Counting pairs by their shells: a lower bound on the ground-state energy of Fe¹⁵⁺

In Fe¹⁵⁺, 11 electrons move around a fixed nucleus of charge Z = 26. In atomic units their nonrelativistic Hamiltonian is H = Σ h_i + Σ 1/r_ij, with h = −½∇² − Z/r and the second sum over the 55 pairs. We bound the ground-state energy E in the continuum, by reducing H to a function of how many electrons are in each hydrogenic shell. Working is shown rounded, but the final bounds have been verified in exact and interval arithmetic. Bounds on E are rounded outwards, and the windows between them come from the printed numbers. Some other working uses unrounded values, so its last digits may not match, and a number printed as zero may only be small.

The shells K, L, M, N, O, … of h have n = 1, 2, 3, 4, 5, …, levels −338/n², and room for 2n² electrons. An electron in the continuum has h ≥ 0, so it does no better than one in a high shell. Without any repulsion the lowest occupation is K²L⁸M, with the energy −338(2 + 8/4 + 1/9) = −1389.6. From above, the hydrogenic state 1s² 2s² 2p⁶ 3s ²S adds a repulsion of 250.5. Its orbitals do better with the separate charges 25.6 for 1s, 23.8 for 2s, 21.9 for 2p and 21.6 for 3s, made orthogonal in order of n, and give E ≤ −1155.9.

A constant repulsion for each type of pair
Name a pair's type A by its two shells, and let Π_A project on the antisymmetric pair states of that type. Let r_A be the largest eigenvalue of r₁₂ within A, and c_AB the norm of its block between A and B. If a state has parts a and b of those types, then with any positive weights y, 2|a||b| ≤ (y_B/y_A)|a|² + (y_A/y_B)|b|². So on any chosen set of types, the matrix of r₁₂ is at most Σ d_A Π_A, with d_A = r_A + Σ c_AB y_B/y_A summed over the other chosen types. Bazley's inequality says that 1/r₁₂ is at least the inverse of that matrix. So 1/r₁₂ ≥ Σ Π_A/d_A, and pairs of the other types keep no repulsion. Then E is at least the lowest energy of any occupation of the shells. Electrons beyond the shells of those types do best to fill the next shells in order, so we consider only occupations in which they do. Each type that we add raises the d of the others.

We quote r and c for Z = 1, rounded up, so that a pair's repulsion is Z/d. Roughly, r² is the sum of the two shells' mean square radii, and the root mean square radius of an s orbital is n√((5n² + 1)/2), or 1.73 for K, 6.48 for L, 14.4 for M and 25.5 for N. If only one occupation mattered, with p_A pairs of type A, the best y_A would be proportional to √p_A/d_A. For each try we optimize the weights against all occupations, to two digits and between 0.000001 and 1.

To choose which types to try at each step, we take the four lowest occupations, less any that lie above the lowest by more than 3% of the window between our two bounds. We rank the types that keep no repulsion in them by their total number of pairs divided by √(n⁴ + n′⁴), a rough measure of r for the shells n and n′. We try adding each of the top three, and the top two together, as far as there are that many. We stop when nothing is left to try, or when every try gains under 0.6% of the window (1.2% if it adds two types).

Start
Take the types within the shells up to L.
type | r | c to the types above | y
KK | 2.19 | – | 0.44
KL | 6.27 | 0.64 | 1
LL | 9.71 | 0.25, 0.88 | 0.9
The lowest occupation is K²L⁸M, at −1389.6 + 26(1/4.16 + 16/7.34 + 28/10.81) = −1259.3. Next come K²L⁷M² at −1236.3 and K²L⁶M³ at −1210.8. In K²L⁸M the couplings cost most for KL, whose d is 6.27 + (0.64·0.44 + 0.88·0.9)/1 = 7.34.

Step 1
In K²L⁸M, the pairs that keep no repulsion are 2 KM and 8 LM.

When both of a type's shells are full, each of its pair states is occupied exactly once, so the mean eigenvalue of r₁₂ can replace the largest. That follows from keeping the block of r₁₂ as a matrix and using the convexity of 1/x. The means are 5.55 for KL and 7.72 for LL.

Some couplings are forbidden by the Pauli principle. In K²L⁸M, a pair of type KL can't become LL. A pair's set of types may depend on the other electrons' shells, since those commute with everything that acts on the pair. So we can leave out any type for which they leave no room, and its coupling with it. An outer type then pays nothing for its coupling to a full inner shell, so the weights should fall steeply outwards, until an occupation with an inner hole comes down level with the lowest.
try | r | lowest occupations, within 0.3 | gain
add KM | 13.62 | K²L⁸M | 0.0
add LM | 16.81 | K²L⁸M | 2.9
add KM and LM | 13.62 and 16.81 | K²L⁸M | 2.9
use the means | – | K²L⁸M | 21.6
drop the forbidden couplings | – | K²L⁸M | 22.9
So we drop the forbidden couplings. The weights become 0.44 for KK, 1 for KL and 0.9 for LL. The lowest occupation is K²L⁸M, at −1389.6 + 26(1/2.19 + 16/6.27 + 28/9.71) = −1236.4. Next come K²L⁷M² at −1227.7 and K²L⁶M³ at −1205.1.

Step 2
In K²L⁸M, the pairs that keep no repulsion are 2 KM and 8 LM.
try | r | lowest occupations, within 0.3 | gain
add KM | 13.62 | K²L⁸M | 3.8
add LM | 16.81 | K²L⁸M and K²L⁷M² | 12.4
add KM and LM | 13.62 and 16.81 | K²L⁸M, K²L⁷M² and K²L⁸N | 16.2
use the means | – | K²L⁷M² | 19.9
So we use the means. The weights become 1 for KK, 0.0015 for KL and 0.000001 for LL. The lowest occupation is K²L⁷M², at −1342.6 + 26(1/2.19 + 14/6.27 + 21/9.71) = −1216.5. Next come K²L⁸M at −1208.4 and K²L⁶M³ at −1193.9.

Step 3
In K²L⁷M², the pairs that keep no repulsion are 4 KM, 14 LM and 1 MM.
try | r | lowest occupations, within 0.3 | gain
add KM | 13.62 | K²L⁷M² | 1.7
add LM | 16.81 | K²L⁷M² and K²L⁸M | 10.6
add MM | 23.32 | K²L⁷M² | 0.9
add KM and LM | 13.62 and 16.81 | K²L⁷M², K²L⁸M and K²L⁸N | 12.2
Going by the gain for each type added, we add LM. Of the chosen types, it couples most to LL (c = 2.49) and KL (c = 0.42). The weights become 1 for KK, 0.0028 for KL, 0.0000028 for LL and 0.000001 for LM. The lowest occupation is K²L⁷M², at −1342.6 + 26(1/2.19 + 14/6.27 + 21/10.60 + 14/23.78) = −1205.9. Next come K²L⁸M at −1205.8 and K²L⁸N at −1201.7.

Step 4
In K²L⁷M², the pairs that keep no repulsion are 4 KM and 1 MM.
try | r | lowest occupations, within 0.3 | gain
add KM | 13.62 | K²L⁷M², K²L⁸M and K²L⁸N | 1.6
add MM | 23.32 | K²L⁷M² and K²L⁸M | 0.1
add KM and MM | 13.62 and 23.32 | K²L⁷M² and K²L⁸M | 1.7
Going by the gain for each type added, we add KM. Of the chosen types, it couples most to KL (c = 1.82) and LM (c = 0.71). The weights become 1 for KK, 0.0027 for KL, 0.0000029 for LL, 0.00029 for KM and 0.000001 for LM. The lowest occupation is K²L⁷M², at −1342.6 + 26(1/2.19 + 14/6.47 + 21/10.57 + 4/30.57 + 14/24.03) = −1204.2. Next come K²L⁸M at −1204.2 and K²L⁸N at −1204.0.

Step 5
In K²L⁷M², the pairs that keep no repulsion are 1 MM.
try | r | lowest occupations, within 0.3 | gain
add MM | 23.32 | K²L⁷M² and K²L⁸M | 0.1
add KN | 24.07 | K²L⁷M² and K²L⁸M | 0.0
add LN | 26.99 | K²L⁷M² and K²L⁸M | −0.2
add KN and LN | 24.07 and 26.99 | K²L⁷M² and K²L⁸M | −0.2
A negative gain comes only from our limits on the weights, since a new type with y → 0 would cost nothing. The gain is small, so we stop.

The proof
These are the types that we have chosen.
type | r | c to the types above | y
KK | 2.19 | – | 1
KL | 6.27 | 0.64 | 0.0027
LL | 9.71 | 0.25, 0.88 | 0.0000029
KM | 13.62 | 0.27, 1.82, 0.41 | 0.00029
LM | 16.81 | 0.16, 0.42, 2.49, 0.71 | 0.000001
There are finitely many occupations to compare, and K²L⁷M² is the lowest of them all. So −1204.3 ≤ E ≤ −1155.9, a window of 48.4.

Where the repulsion went
The hydrogenic state's repulsion is 250.5. Replacing ⟨1/r₁₂⟩ by 1/⟨r₁₂⟩ in each of its pair states leaves 201.0. Using one distance for each type leaves 197.3. Paying for the couplings leaves 185.3.

A second case, with the same method and notation
In Co¹⁵⁺, 12 electrons move around a fixed nucleus of charge Z = 27. In atomic units their nonrelativistic Hamiltonian is H = Σ h_i + Σ 1/r_ij, with h = −½∇² − Z/r and the second sum over the 66 pairs. We bound the ground-state energy E in the continuum, by reducing H to a function of how many electrons are in each hydrogenic shell.

The shells K, L, M, N, O, … of h have n = 1, 2, 3, 4, 5, …, levels −364.5/n², and room for 2n² electrons. Without any repulsion the lowest occupation is K²L⁸M², with the energy −364.5(2 + 8/4 + 2/9) = −1539.0. From above, the hydrogenic state 1s² 2s² 2p⁶ 3s² ¹S adds a repulsion of 285.3. Its orbitals do better with the separate charges 26.6 for 1s, 25 for 2s, 22.9 for 2p and 22.5 for 3s, made orthogonal in order of n, and give E ≤ −1273.3.

We quote r and c for Z = 1, rounded up, so that a pair's repulsion is Z/d. Roughly, r² is the sum of the two shells' mean square radii, and the root mean square radius of an s orbital is n√((5n² + 1)/2), or 1.73 for K, 6.48 for L, 14.4 for M and 25.5 for N.

Start
Take the types that occur in K²L⁸M².
type | r | c to the types above | y
KK | 2.19 | – | 0.44
KL | 6.27 | 0.64 | 0.99
LL | 9.71 | 0.25, 0.88 | 0.85
KM | 13.62 | 0.27, 1.82, 0.41 | 0.095
LM | 16.81 | 0.16, 0.42, 2.49, 0.71 | 0.29
MM | 23.32 | 0.05, 0.16, 1.26, 0.40, 2.76 | 0.000001
The lowest occupation is K²L⁸M², at −1539.0 + 27(1/4.28 + 16/7.61 + 28/11.76 + 4/39.67 + 16/26.02 + 1/2089823.32) = −1392.3. Next come K²L⁸MN at −1384.2 and K²L⁸N² at −1376.2. In K²L⁸M² the couplings cost most for LL, whose d is 9.71 + (0.25·0.44 + 0.88·0.99 + 0.41·0.095 + 2.49·0.29 + 1.26·0.000001)/0.85 = 11.76.

Step 1
When both of a type's shells are full, each of its pair states is occupied exactly once, so the mean eigenvalue of r₁₂ can replace the largest. The means are 5.55 for KL and 7.72 for LL.

Some couplings are forbidden by the Pauli principle. In K²L⁸M², a pair of type MM can't become LM.
try | r | lowest occupations, within 0.3 | gain
use the means | – | K²L⁸M² | 19.6
drop the forbidden couplings | – | K²L⁸MN, K²L⁷M³ and K²L⁸M² | 45.4
So we drop the forbidden couplings. The weights become 1 for KK, 0.037 for KL, 0.00024 for LL, 0.000026 for KM, 0.000016 for LM and 0.000001 for MM. The lowest occupation is K²L⁸MN, at −1521.3 + 27(1/2.19 + 16/6.27 + 28/9.88 + 2/13.64 + 8/16.98) = −1346.9. Next come K²L⁷M³ at −1346.9 and K²L⁸M² at −1346.8.

Step 2
In K²L⁸MN, the pairs that keep no repulsion are 2 KN, 8 LN and 1 MN.
try | r | lowest occupations, within 0.3 | gain
add KN | 24.07 | K²L⁸M², K²L⁷M³ and K²L⁸MN | 0.1
add LN | 26.99 | K²L⁸M², K²L⁷M³ and K²L⁸MN | 0.1
add MN | 33.43 | K²L⁸M² and K²L⁷M³ | 0.0
add KN and LN | 24.07 and 26.99 | K²L⁸M² and K²L⁷M³ | 0.0
use the means | – | K²L⁷M³, K²L⁸M² and K²L⁸MN | 13.7
So we use the means. The weights become 1 for KK, 0.0066 for KL, 0.000017 for LL, 0.0011 for KM, 0.0000072 for LM and 0.000001 for MM. The lowest occupation is K²L⁷M³, at −1488.4 + 27(1/2.19 + 14/6.58 + 21/10.84 + 6/24.55 + 21/23.07 + 3/43.19) = −1333.2. Next come K²L⁸M² at −1333.2 and K²L⁸MN at −1333.2. In K²L⁷M³ the couplings cost most for LM, whose d is 16.81 + (2.49·0.000017 + 2.76·0.000001)/0.0000072 = 23.07.

Step 3
In K²L⁸MN, the pairs that keep no repulsion are 2 KN, 8 LN and 1 MN.
try | r | lowest occupations, within 0.3 | gain
add KN | 24.07 | K²L⁷M³, K²L⁸M² and K²L⁸MN | 0.0
add LN | 26.99 | K²L⁷M³ and K²L⁸M² | −0.2
add MN | 33.43 | K²L⁷M³ and K²L⁸M² | −0.2
add KN and LN | 24.07 and 26.99 | K²L⁷M³ and K²L⁸M² | −0.2
A negative gain comes only from our limits on the weights, since a new type with y → 0 would cost nothing. Nothing here helps, so we stop.

The proof
These are the types that we have chosen.
type | r | c to the types above | y
KK | 2.19 | – | 1
KL | 6.27 | 0.64 | 0.0066
LL | 9.71 | 0.25, 0.88 | 0.000017
KM | 13.62 | 0.27, 1.82, 0.41 | 0.0011
LM | 16.81 | 0.16, 0.42, 2.49, 0.71 | 0.0000072
MM | 23.32 | 0.05, 0.16, 1.26, 0.40, 2.76 | 0.000001
There are finitely many occupations to compare, and K²L⁷M³ is the lowest of them all. So −1333.3 ≤ E ≤ −1273.3, a window of 60.0.

Where the repulsion went
The hydrogenic state's repulsion is 285.3. Replacing ⟨1/r₁₂⟩ by 1/⟨r₁₂⟩ in each of its pair states leaves 229.0. Using one distance for each type leaves 222.9. Paying for the couplings leaves 205.8.

A third case, with the same method and notation
In Fe¹¹⁺, 15 electrons move around a fixed nucleus of charge Z = 26. In atomic units their nonrelativistic Hamiltonian is H = Σ h_i + Σ 1/r_ij, with h = −½∇² − Z/r and the second sum over the 105 pairs. We bound the ground-state energy E in the continuum, by reducing H to a function of how many electrons are in each hydrogenic shell.

The shells K, L, M, N, O, … of h have n = 1, 2, 3, 4, 5, …, levels −338/n², and room for 2n² electrons. Without any repulsion the lowest occupation is K²L⁸M⁵, with the energy −338(2 + 8/4 + 5/9) = −1539.8. From above, the hydrogenic state 1s² 2s² 2p⁶ 3s² 3p³ ⁴S° adds a repulsion of 362.7. Its orbitals do better with the separate charges 25.6 for 1s, 23.9 for 2s, 21.9 for 2p, 21 for 3s and 18.8 for 3p, made orthogonal in order of n, and give E ≤ −1210.4.

Start
Take the types that occur in K²L⁸M⁵.
type | r | c to the types above | y
KK | 2.19 | – | 0.45
KL | 6.27 | 0.64 | 1
LL | 9.71 | 0.25, 0.88 | 0.81
KM | 13.62 | 0.27, 1.82, 0.41 | 0.26
LM | 16.81 | 0.16, 0.42, 2.49, 0.71 | 0.57
MM | 23.32 | 0.05, 0.16, 1.26, 0.40, 2.76 | 0.15
The lowest occupation is K²L⁸M⁵, at −1539.8 + 26(1/4.44 + 16/8.01 + 28/13.05 + 10/24.15 + 40/22.26 + 10/42.52) = −1362.6. Next come K²L⁸M⁴N at −1360.1 and K²L⁸M³N² at −1357.0. In K²L⁸M⁵ the couplings cost most for LL, whose d is 9.71 + (0.25·0.45 + 0.88·1 + 0.41·0.26 + 2.49·0.57 + 1.26·0.15)/0.81 = 13.05.

Step 1
In K²L⁸M⁴N, the pairs that keep no repulsion are 2 KN, 8 LN and 4 MN.

When both of a type's shells are full, each of its pair states is occupied exactly once, so the mean eigenvalue of r₁₂ can replace the largest. The means are 5.55 for KL and 7.72 for LL.

Some couplings are forbidden by the Pauli principle. In K²L⁸M⁵, a pair of type MM can't become LM.
try | r | lowest occupations, within 0.4 | gain
add KN | 24.07 | K²L⁸M⁵ | 0.0
add LN | 26.99 | K²L⁸M⁵ | 0.0
add MN | 33.43 | K²L⁸M⁵ | 0.0
add LN and MN | 26.99 and 33.43 | K²L⁸M⁵ | 0.0
use the means | – | K²L⁸M⁵ | 15.9
drop the forbidden couplings | – | K²L⁸MN⁴ and K²L⁷M⁶ | 50.8
So we drop the forbidden couplings. The weights become 1 for KK, 0.0072 for KL, 0.000017 for LL, 0.00066 for KM, 0.0000042 for LM and 0.000001 for MM. The lowest occupation is K²L⁸MN⁴, at −1474.1 + 26(1/2.19 + 16/6.44 + 28/10.40 + 2/13.62 + 8/17.47) = −1311.8. Next come K²L⁷M⁶ at −1311.8 and K²L⁸M²N³ at −1311.4. In K²L⁸MN⁴ the couplings cost most for LL, whose d is 9.71 + (2.49·0.0000042 + 1.26·0.000001)/0.000017 = 10.40.

Step 2
In K²L⁸MN⁴, the pairs that keep no repulsion are 8 KN, 32 LN, 4 MN and 6 NN.
try | r | lowest occupations, within 0.4 | gain
add KN | 24.07 | K²L⁸M³N², K²L⁷M⁶ and K²L⁸M²N³ | 2.3
add LN | 26.99 | K²L⁷M⁶ and K²L⁸M⁴N | 3.8
add NN | 42.95 | K²L⁷M⁶ and K²L⁸M²N³ | 1.1
add KN and LN | 24.07 and 26.99 | K²L⁷M⁶, K²L⁸M⁴N and K²L⁸M⁵ | 3.9
use the means | – | K²L⁷M⁶, K²L⁸MN⁴ and K²L⁸M²N³ | 10.1
So we use the means. The weights become 1 for KK, 0.0038 for KL, 0.0000051 for LL, 0.0011 for KM, 0.0000032 for LM and 0.000001 for MM. The lowest occupation is K²L⁷M⁶, at −1492.8 + 26(1/2.19 + 14/6.80 + 21/11.52 + 12/19.91 + 42/21.64 + 15/32.15) = −1301.8. Next come K²L⁸MN⁴ at −1301.8 and K²L⁸M²N³ at −1301.5. In K²L⁷M⁶ the couplings cost most for LM, whose d is 16.81 + (2.49·0.0000051 + 2.76·0.000001)/0.0000032 = 21.64.

Step 3
In K²L⁸MN⁴, the pairs that keep no repulsion are 8 KN, 32 LN, 4 MN and 6 NN.
try | r | lowest occupations, within 0.4 | gain
add KN | 24.07 | K²L⁷M⁶, K²L⁸MN⁴ and K²L⁸M²N³ | 0.0
add LN | 26.99 | K²L⁷M⁶, K²L⁸M²N³ and K²L⁸MN⁴ | −0.1
add NN | 42.95 | K²L⁷M⁶ and K²L⁸M²N³ | −0.1
add KN and LN | 24.07 and 26.99 | K²L⁷M⁶, K²L⁸M²N³ and K²L⁸MN⁴ | −0.1
A negative gain comes only from our limits on the weights, since a new type with y → 0 would cost nothing. The gain is small, so we stop.

The proof
These are the types that we have chosen.
type | r | c to the types above | y
KK | 2.19 | – | 1
KL | 6.27 | 0.64 | 0.0038
LL | 9.71 | 0.25, 0.88 | 0.0000051
KM | 13.62 | 0.27, 1.82, 0.41 | 0.0011
LM | 16.81 | 0.16, 0.42, 2.49, 0.71 | 0.0000032
MM | 23.32 | 0.05, 0.16, 1.26, 0.40, 2.76 | 0.000001
There are finitely many occupations to compare, and K²L⁷M⁶ is the lowest of them all. So −1301.8 ≤ E ≤ −1210.4, a window of 91.4.

Where the repulsion went
The hydrogenic state's repulsion is 362.7. Replacing ⟨1/r₁₂⟩ by 1/⟨r₁₂⟩ in each of its pair states leaves 291.0. Using one distance for each type leaves 273.2. Paying for the couplings leaves 245.8. The occupation K²L⁷M⁶ then lies another 7.8 below K²L⁸M⁵.

A fourth case, with the same method and notation
In Co⁹⁺, 18 electrons move around a fixed nucleus of charge Z = 27. In atomic units their nonrelativistic Hamiltonian is H = Σ h_i + Σ 1/r_ij, with h = −½∇² − Z/r and the second sum over the 153 pairs. We bound the ground-state energy E in the continuum, by reducing H to a function of how many electrons are in each hydrogenic shell.

The shells K, L, M, N, O, … of h have n = 1, 2, 3, 4, 5, …, levels −364.5/n², and room for 2n² electrons. Without any repulsion the lowest occupation is K²L⁸M⁸, with the energy −364.5(2 + 8/4 + 8/9) = −1782.0. From above, the hydrogenic state 1s² 2s² 2p⁶ 3s² 3p⁶ ¹S adds a repulsion of 485.5. Its orbitals do better with the separate charges 26.6 for 1s, 24.8 for 2s, 23 for 2p, 21.7 for 3s and 19.2 for 3p, made orthogonal in order of n, and give E ≤ −1348.8.

Start
Take the types that occur in K²L⁸M⁸.
type | r | c to the types above | y
KK | 2.19 | – | 0.45
KL | 6.27 | 0.64 | 0.99
LL | 9.71 | 0.25, 0.88 | 0.78
KM | 13.62 | 0.27, 1.82, 0.41 | 0.35
LM | 16.81 | 0.16, 0.42, 2.49, 0.71 | 0.7
MM | 23.32 | 0.05, 0.16, 1.26, 0.40, 2.76 | 0.26
The occupation K²L⁸M⁸ now has the energy −1782.0 + 27(1/4.52 + 16/8.24 + 28/13.81 + 16/21.75 + 64/21.66 + 28/35.77) = −1548.1. The lowest occupation is K²L⁸M⁷N, at −1764.3 + 27(1/4.52 + 16/8.24 + 28/13.81 + 14/21.75 + 56/21.66 + 21/35.77) = −1548.1. Next come K²L⁸M⁸ at −1548.1 and K²L⁸M⁶N² at −1547.3. In K²L⁸M⁷N the couplings cost most for LL, whose d is 9.71 + (0.25·0.45 + 0.88·0.99 + 0.41·0.35 + 2.49·0.7 + 1.26·0.26)/0.78 = 13.81.

Step 1
In K²L⁸M⁷N, the pairs that keep no repulsion are 2 KN, 8 LN and 7 MN.

When both of a type's shells are full, each of its pair states is occupied exactly once, so the mean eigenvalue of r₁₂ can replace the largest. The means are 5.55 for KL and 7.72 for LL.

Some couplings are forbidden by the Pauli principle. In K²L⁸M⁸, a pair of type MM can't become LM.
try | r | lowest occupations, within 0.5 | gain
add KN | 24.07 | K²L⁸M⁷N and K²L⁸M⁸ | 0.0
add LN | 26.99 | K²L⁸M⁷N and K²L⁸M⁸ | 0.0
add MN | 33.43 | K²L⁸M⁸ and K²L⁸M⁷N | 0.1
add LN and MN | 26.99 and 33.43 | K²L⁸M⁸ and K²L⁸M⁷N | 0.1
use the means | – | K²L⁸M⁸ and K²L⁸M⁷N | 14.6
drop the forbidden couplings | – | K²L⁸M²N⁶, K²L⁷M⁹ and K²L⁸MN⁷ | 55.5
So we drop the forbidden couplings. The weights become 1 for KK, 0.0058 for KL, 0.0000098 for LL, 0.00082 for KM, 0.0000031 for LM and 0.000001 for MM. The lowest occupation is K²L⁸M²N⁶, at −1675.7 + 27(1/2.19 + 16/6.53 + 28/10.63 + 4/13.62 + 16/17.70 + 1/23.32) = −1492.5. Next come K²L⁷M⁹ at −1492.5 and K²L⁸MN⁷ at −1492.1. In K²L⁸M²N⁶ the couplings cost most for LL, whose d is 9.71 + (2.49·0.0000031 + 1.26·0.000001)/0.0000098 = 10.63.

Step 2
In K²L⁸M²N⁶, the pairs that keep no repulsion are 12 KN, 48 LN, 12 MN and 15 NN.
try | r | lowest occupations, within 0.5 | gain
add KN | 24.07 | K²L⁸M³N⁵, K²L⁸M⁴N⁴ and K²L⁷M⁹ | 4.2
add LN | 26.99 | K²L⁸M⁵N³, K²L⁷M⁹ and K²L⁸M⁶N² | 7.7
add NN | 42.95 | K²L⁸M⁴N⁴, K²L⁷M⁹ and K²L⁸M³N⁵ | 3.4
add KN and LN | 24.07 and 26.99 | K²L⁸M⁵N³, K²L⁷M⁹ and K²L⁸M⁶N² | 8.1
use the means | – | K²L⁸M²N⁶, K²L⁷M⁸N and K²L⁷M⁷N² | 11.7
So we use the means. The weights become 1 for KK, 0.0035 for KL, 0.0000041 for LL, 0.0011 for KM, 0.0000026 for LM and 0.000001 for MM. The lowest occupation is K²L⁸M²N⁶, at −1675.7 + 27(1/2.19 + 16/6.12 + 28/9.61 + 4/13.62 + 16/17.87 + 1/23.32) = −1480.8. Next come K²L⁷M⁸N at −1480.8 and K²L⁷M⁷N² at −1480.7. In K²L⁸M²N⁶ the couplings cost most for LL, whose d is 7.72 + (2.49·0.0000026 + 1.26·0.000001)/0.0000041 = 9.61.

Step 3
In K²L⁸M²N⁶, the pairs that keep no repulsion are 12 KN, 48 LN, 12 MN and 15 NN.
try | r | lowest occupations, within 0.5 | gain
add KN | 24.07 | K²L⁷M⁸N, K²L⁸M³N⁵, K²L⁷M⁷N² and 2 more | 0.8
add LN | 26.99 | K²L⁷M⁸N, K²L⁷M⁹ and K²L⁸M⁴N⁴ | 1.4
add MN | 33.43 | K²L⁷M⁸N, K²L⁸MN⁷, K²L⁷M⁹ and 1 more | 0.7
add LN and MN | 26.99 and 33.43 | K²L⁷M⁹, K²L⁸M³N⁵, K²L⁷M⁸N and 1 more | 1.5
Going by the gain for each type added, we add LN. Of the chosen types, it couples most to LM (c = 3.80) and MM (c = 1.84). The weights become 1 for KK, 0.0079 for KL, 0.000021 for LL, 0.0033 for KM, 0.000018 for LM, 0.0000077 for MM and 0.000001 for LN. The lowest occupation is K²L⁷M⁸N, at −1713.7 + 27(1/2.20 + 14/7.03 + 21/12.36 + 16/17.98 + 56/21.11 + 28/30.01 + 7/131.61) = −1479.4. Next come K²L⁷M⁹ at −1479.4 and K²L⁸M⁴N⁴ at −1479.3.

Step 4
In K²L⁷M⁸N, the pairs that keep no repulsion are 2 KN and 8 MN.
try | r | lowest occupations, within 0.5 | gain
add KN | 24.07 | K²L⁷M⁸N, K²L⁷M⁹, K²L⁸M⁴N⁴ and 1 more | 0.0
add MN | 33.43 | K²L⁷M⁹, K²L⁸M³N⁵, K²L⁷M⁸N and 1 more | 0.1
add NN | 42.95 | K²L⁷M⁸N, K²L⁷M⁹, K²L⁸M⁴N⁴ and 1 more | −0.2
add KN and MN | 24.07 and 33.43 | K²L⁷M⁹, K²L⁸M³N⁵, K²L⁷M⁸N and 1 more | 0.1
A negative gain comes only from our limits on the weights, since a new type with y → 0 would cost nothing. The gain is small, so we stop.

The proof
These are the types that we have chosen.
type | r | c to the types above | y
KK | 2.19 | – | 1
KL | 6.27 | 0.64 | 0.0079
LL | 9.71 | 0.25, 0.88 | 0.000021
KM | 13.62 | 0.27, 1.82, 0.41 | 0.0033
LM | 16.81 | 0.16, 0.42, 2.49, 0.71 | 0.000018
MM | 23.32 | 0.05, 0.16, 1.26, 0.40, 2.76 | 0.0000077
LN | 26.99 | 0.10, 0.24, 1.05, 0.44, 3.80, 1.84 | 0.000001
There are finitely many occupations to compare, and K²L⁷M⁸N is the lowest of them all. So −1479.5 ≤ E ≤ −1348.8, a window of 130.7.

Where the repulsion went
The hydrogenic state's repulsion is 485.5. Replacing ⟨1/r₁₂⟩ by 1/⟨r₁₂⟩ in each of its pair states leaves 389.2. Using one distance for each type leaves 355.0. Paying for the couplings leaves 312.8. The occupation K²L⁷M⁸N then lies another 10.2 below K²L⁸M⁸.